Weighted cluster bounds for the pair-hopping model on the chain of face-sharing octahedra at n = 3/2

Spin-½ electrons move on an infinite one-dimensional lattice with sites A, B and C in each cell. Each cell's bonds, with the far end's cell offset in brackets, are of two types:
  α (in triangles): A–B, A–C, B–C
  β (between triangles): A–B(1), A–C(1), B–A(1), B–C(1), C–A(1), C–B(1)
Each site has six bonds.

  H = Σ_bonds [−t T_ij − W P_ij],

with T_ij = Σ_σ (c†_iσ c_jσ + h.c.), n_i = n_i↑ + n_i↓ and P_ij = c†_i↑ c†_i↓ c_j↓ c_j↑ + h.c. Here t = 1 and W = 0.5. There are n = 3/2 electrons per site, or 9/2 per cell, and e is the ground-state energy per site. How well do clusters of 2 to 8 sites bound e from below?

Bounds are rounded outwards (lower ones down, upper ones up), and levels are rounded down unless marked “about”. Unless stated otherwise, gaps and percentages come from the printed numbers.

Single bonds. Sharing each site's terms equally among its bonds writes H − μ Σ n_i, with μ = 6.8, as a sum of two-site operators h.
  α, 3 per cell: h = −T_12 − 0.5 P_12 − (17/15)(n_1 + n_2). Its covalent and even ionic singlets form [[−34/15, −2], [−2, −83/30]]. With N = 0 to 4 electrons the lowest levels are 0, −32/15, −151/60 − 0.25√65 ≥ −4.5323, −4.4 and −68/15.
  β, 6 per cell: the same h as α.
A cell has ⟨Σ n_i⟩ = 4.5, so e ≥ [3 × (−4.5334) + 6 × (−4.5334) + 6.8 × 4.5]/3 = −3.4002.

Upper bounds come from trial states. Uncorrelated sites, filled at random, have energy 0. A BCS state (on-site pair amplitudes up to 0.23) gives e ≤ −1.3665. Matrix-product states of bond dimension 16, 40 and 100 give e ≤ −1.2877, −1.3543 and −1.3850. A gap is the distance from a lower bound to −1.3850, relative to the energy 1.3850 gained over the uncorrelated sites.

Anderson's clusters. Averaging a ground state over the lattice's symmetries keeps its energy and gives equivalent terms equal means. All sites are equivalent. So if a cluster operator h has the same total coefficient, for each type of term, as one cell of H − μ Σ n_i, then 3e − 4.5μ = ⟨h⟩, which is at least the lowest level λ of h over all sectors of particle number and Sᶻ. Each bound has its own best μ, and a cluster's means refer to a mixture of the lowest states of h with the right density. The table gives the lower bound on e when each total is shared equally, and when the shares are optimized. Sites are named by position, so B1 is site B of cell 1.
row | sites | shape | bonds | largest sector | equal weights | optimized | gap | seconds
(a) | A0 B0 C1 | triangle | 1α 2β | 9 | −2.0262 | −2.0262 | 46% | <0.1
(b) | A0 B0 C0 A1 | two triangles | 3α 2β | 36 | −2.9757 | −1.9935 | 44% | <0.1
(c) | A0 B0 C0 A1 B1 | four triangles | 4α 4β | 100 | −2.0200 | −1.7999 | 30% | 0.1
(d) | A0 A1 B1 C1 A2 | three triangles | 3α 4β | 100 | −2.2755 | −1.8470 | 33% | <0.1
(e) | A0 B0 C0 A1 B1 C1 | eight triangles | 6α 6β | 400 | −1.7211 | −1.7211 | 24% | 0.1
(f) | A0 B0 C0 A1 B1 C1 A2 | nine triangles | 6α 8β | 1225 | −1.7642 | −1.6664 | 20% | 1
(g) | A0 B0 A1 B1 C1 A2 B2 | seven triangles | 5α 8β | 1225 | −1.8812 | −1.6622 | 20% | 0.9
(h) | A0 B0 C0 A1 B1 C1 A2 B2 | eleven triangles | 7α 10β | 4900 | −1.7368 | −1.6191 | 17% | 8
With equal weights (b), (d), (f), (g) and (h) each lose to some smaller cluster. Optimized, (f) with 7 sites beats every equal-weight row. At equal size, optimized (g) beats (f) despite having fewer bonds.

Number the sites as listed, from 1. Row (b) has bonds α 12 13 23, β 24 34. Its optimized weights, at μ = 3.96, round to
  h = −0.38(T_12 + T_13)/2 − 2.62 T_23 − 6(T_24 + T_34)/2 + 0.07(P_12 + P_13)/2 − 1.57 P_23 − 3(P_24 + P_34)/2 − 0.01 n_1 − 7.4(n_2 + n_3)/2 − 4.47 n_4.
With 0, 1, 2, … electrons the lowest levels are about 0.00, −9.74, −20.61, −21.17, −23.769, −23.784, −23.803, −23.781, −23.760. The proved minimum gives e ≥ [−23.8027 + 3.96 × 4.5]/3 ≥ −1.9943. A separate certificate, not shown, has less rounded coefficients, and its own minimum over all particle numbers gives −1.9935.

Row (c) has bonds α 12 13 23 45, β 15 24 34 35. Its optimized weights, at μ = 2.85, round to
  h = −0.05 T_12 − 1.75(T_13 + T_23)/2 − 1.2 T_45 − 1.9(T_15 + T_24)/2 − 4.1(T_34 + T_35)/2 − 0.2 P_12 − 0.39(P_13 + P_23)/2 − 0.91 P_45 − 1.12(P_15 + P_24)/2 − 1.88(P_34 + P_35)/2 − 1.22(n_1 + n_2)/2 − 2.95 n_3 − 4.38(n_4 + n_5)/2.
The levels are about 0.00, −6.48, −13.60, −15.24, −17.35, −17.55, −18.223, −17.89, −18.225, −17.30, −17.10. The proved minimum gives e ≥ [−18.2253 + 2.85 × 4.5]/3 = −1.8001. A separate certificate with less rounded coefficients gives −1.7999.

Row (g) has bonds α 12 34 35 45 67, β 14 15 23 25 37 46 56 57. In its certificate, at μ = 2.87, h is the sum over rows of the coefficient times the average of the operators.
operators | equal share | mean at equal shares (uncertified) | optimized coefficient, rounded
T_ij on α bonds, total −3:
  T_12, T_67 | 2/5 | 0.21 | −1.02
  T_34 | 1/5 | 0.94 | −0.07
  T_35, T_45 | 2/5 | −0.05 | −1.91
T_ij on β bonds, total −6:
  T_14, T_23, T_37, T_46 | 1/2 | 0.71 | −2.15
  T_15, T_25, T_56, T_57 | 1/2 | 0.68 | −3.85
P_ij on α bonds, total −1.5:
  P_12, P_67 | 2/5 | 0.10 | −0.32
  P_34 | 1/5 | 0.18 | −0.28
  P_35, P_45 | 2/5 | 0.14 | −0.9
P_ij on β bonds, total −3:
  P_14, P_23, P_37, P_46 | 1/2 | 0.14 | −0.72
  P_15, P_25, P_56, P_57 | 1/2 | 0.21 | −2.28
n_i, total −8.61:
  n_1, n_2, n_6, n_7 | 4/7 | 1.59 | −3.59
  n_3, n_4 | 2/7 | 1.49 | −1.77
  n_5 | 1/7 | 1.16 | −3.25
The levels are about 0.00, −5.05, −10.44, −11.84, −13.48, −14.74, −16.23, −16.56, −17.26, −17.39, −17.902, −17.57, −17.899, −17.41, −17.22. The proved minimum gives e ≥ [−17.9025 + 2.87 × 4.5]/3 = −1.6625. A separate certificate with less rounded coefficients gives −1.6622. Equal weights let ⟨T_34⟩ exceed ⟨T_35⟩ by 0.99, and the optimum brings both to about 0.36.

Reweighting (g) gains 0.2190, or 44% of its gap at equal weights. By the unrounded bounds of separate runs, reweighting only T_ij gives 41% of that gain, only n_i gives 21% and only P_ij gives 15%. Reweighting all but T_ij gives 23%, all but n_i gives 58% and all but P_ij gives 98%.

The gap 0.2772 of (g) splits among the terms of H by the difference of their uncertified means:
term | coefficient per site | mean in the bound | in the best trial state | part of the gap
T_ij on α bonds | −1 | 0.362 | 0.347 | 0.015
T_ij on β bonds | −2 | 0.500 | 0.394 | 0.212
P_ij on α bonds | −0.5 | 0.190 | 0.172 | 0.009
P_ij on β bonds | −1 | 0.204 | 0.163 | 0.041

Result: −1.6191 ≤ e ≤ −1.3850, a gap of 17%. The lower bound comes from row (h), by a separate certificate that is not shown. The best mean-field energy found, −1.3665, is too high by 0.0185 to 0.2526.